Magnetization steps of spins 3/2 on a strip of 5 edge-sharing triangles

All 7 sites have spin s = 3/2. H = Σ J Sᵢ·Sⱼ over 11 bonds:
J = 3 on 1–2, 2–3, 3–4, 4–5, 5–6, 6–7
J = 1 on 1–3, 2–4, 3–5, 4–6, 5–7
Bound the lowest energy E(S) of each total spin. With M the total Sᶻ, which M are provably the ground state's in H − hM?

Bounds on E(S) are rounded outwards (lower ones down, upper ones up). Gaps, steps and percentages come from the printed numbers.

The polarized state has E(21/2) = 6×6.75 + 5×2.25 = 51.75. A magnon Σ uᵢS⁻ᵢ lowers this by ε if εuᵢ = Σⱼ J sⱼ(uᵢ − uⱼ). Here Σⱼ J sⱼ is 6 on {1,7}, 10.5 on {2,6} and 12 on {3,4,5}, which leads to ε(ε − 18)(ε² − 21ε + 189/2)(ε³ − 30ε² + 243ε − 1485/4) = 0. The largest ε is 18. With each spin split into 2s spins 1/2, magnons are bosons whose hard cores and SᶻSᶻ repulsion (J > 0) only raise the energy, so E(21/2 − k) ≥ 51.75 − 18k, and ε is the saturation field. A mode with this ε has u = 4 on {4}, 1 on {2,6} and −3 on {3,5}, and 0 elsewhere.

For S = 3/2, split H − M into solvable pieces, whose minima add up to a lower bound. S(A) sums the spins on the sites A, and a ⊗ b → c gives the sizes of two spins and of their sum. M′ is a piece's own M:
  S₁·S₂ − M′ is least at 3/2 ⊗ 3/2 → 0: −3.75 − 1×0 = −3.75; likewise S₆·S₇
  S₂·S(1,3) is least at 3/2 ⊗ 3 → 3/2: −6; likewise S₆·S(5,7)
  S₄·S(3,5) is least at 3/2 ⊗ 3 → 3/2: −6
  0.5 S(1,2,3)² is least at spin 1/2: 0.5×0.75 = 0.375; likewise S(5,6,7)²
  0.5 S(2,3,4)² is least at spin 1/2: 0.5×0.75 = 0.375; likewise S(4,5,6)²
  0.5 S(3,4,5)² − M′ is least at spin 1/2: 0.5×0.75 − 1×(1/2) = −0.125
Bonds in several pieces get their full J: 3×1 = 3 on 1–2, 2–3, 3–4 (and bonds equivalent by symmetry). The pieces' fields total 1 on every site. Subtract the squares' s(s+1) terms, 28.125. The sum is −2×3.75 − 2×6 − 6 + 2×0.375 + 2×0.375 − 0.125 − 28.125 = −52.25, so at M = S, E(S) ≥ −52.25 + S.

A moment bound minimizes ⟨H⟩ requiring only ⟨O†O⟩ ≥ 0 for spin polynomials O of a given degree (at degree 3, scalars and vectors on connected sites), and that S² acts as S(S+1) in the moments used. From degree 2 it also uses two facts about a sector's lowest state: ⟨[H, Sᵢ·Sⱼ×Sₖ]⟩ = 0, and ⟨[O, [H, O]]⟩ ≥ 0 for O = Σ c Sᵢ·Sⱼ. At S = 3/2 the sizes are 12 (<0.1 s), 135 (0.1 s) and 622 (0.5 s) moments. Certified bounds on E(S), with the pieces retuned for each S:
S | multiplets | magnons ≥ | pieces ≥ | degree 1 ≥ | degree 2 ≥ | degree 3 ≥ | trial ≤
19/2 | 6 | 33.750 | 32.250 | 18.852 | 33.422 | 33.749 | 33.750
17/2 | 21 | 15.750 | 14.250 | 4.299 | 17.425 | 17.954 | 17.973
15/2 | 56 | −2.250 | −1.417 | −8.523 | 3.366 | 3.945 | 4.155
13/2 | 119 | −20.250 | −16.250 | −19.618 | −8.916 | −8.285 | −8.139
11/2 | 210 | −38.250 | −27.750 | −28.987 | −19.445 | −18.792 | −18.430
9/2 | 315 | −56.250 | −36.750 | −36.632 | −28.231 | −27.567 | −27.351
7/2 | 400 | −74.250 | −44.750 | −42.547 | −35.256 | −34.599 | −34.284
5/2 | 426 | −92.250 | −49.250 | −46.699 | −40.454 | −39.905 | −39.758
3/2 | 364 | −110.250 | −50.750 | −48.972 | −43.676 | −43.408 | −43.354
1/2 | 210 | −128.250 | −51.750 | −49.812 | −43.686 | −43.351 | −43.271

Relative to the spectrum's width, about 51.75 + 43.354 = 95.104, the worst gaps to the trial energies are 89% for magnons (at S = 1/2), 11% for pieces (at S = 7/2), 16% for degree 1 (at S = 19/2), 1.1% for degree 2 (at S = 11/2) and 0.38% for degree 3 (at S = 11/2).

M = S is lowest wherever its trial energy − hS is below the lower bound − hS′ of every other spin S′. That proves these steps below saturation:
  M = 3/2 between h = 0 and −39.905 + 43.354 = 3.449
  M = 5/2 between h = −39.758 + 43.408 = 3.65 and −34.599 + 39.758 = 5.159
  M = 7/2 between h = −34.284 + 39.905 = 5.621 and −27.567 + 34.284 = 6.717
  M = 9/2 between h = −27.351 + 34.599 = 7.248 and −18.792 + 27.351 = 8.559
  M = 11/2 between h = −18.43 + 27.567 = 9.137 and −8.285 + 18.43 = 10.145
  M = 13/2 between h = −8.139 + 18.792 = 10.653 and 3.945 + 8.139 = 12.084
  M = 15/2 between h = 4.155 + 8.285 = 12.44 and 17.954 − 4.155 = 13.799
  M = 17/2 between h = 17.973 − 3.945 = 14.028 and 33.75 − 17.973 = 15.777
  M = 19/2 between h = 33.75 − 17.954 = 15.796 and 51.75 − 33.75 = 18
The widest of these, at 1/7 of the full M, spans 19% of the saturation field. With the upper and lower bounds swapped, the same test shows that S = 1/2 is never lowest at any h ≥ 0.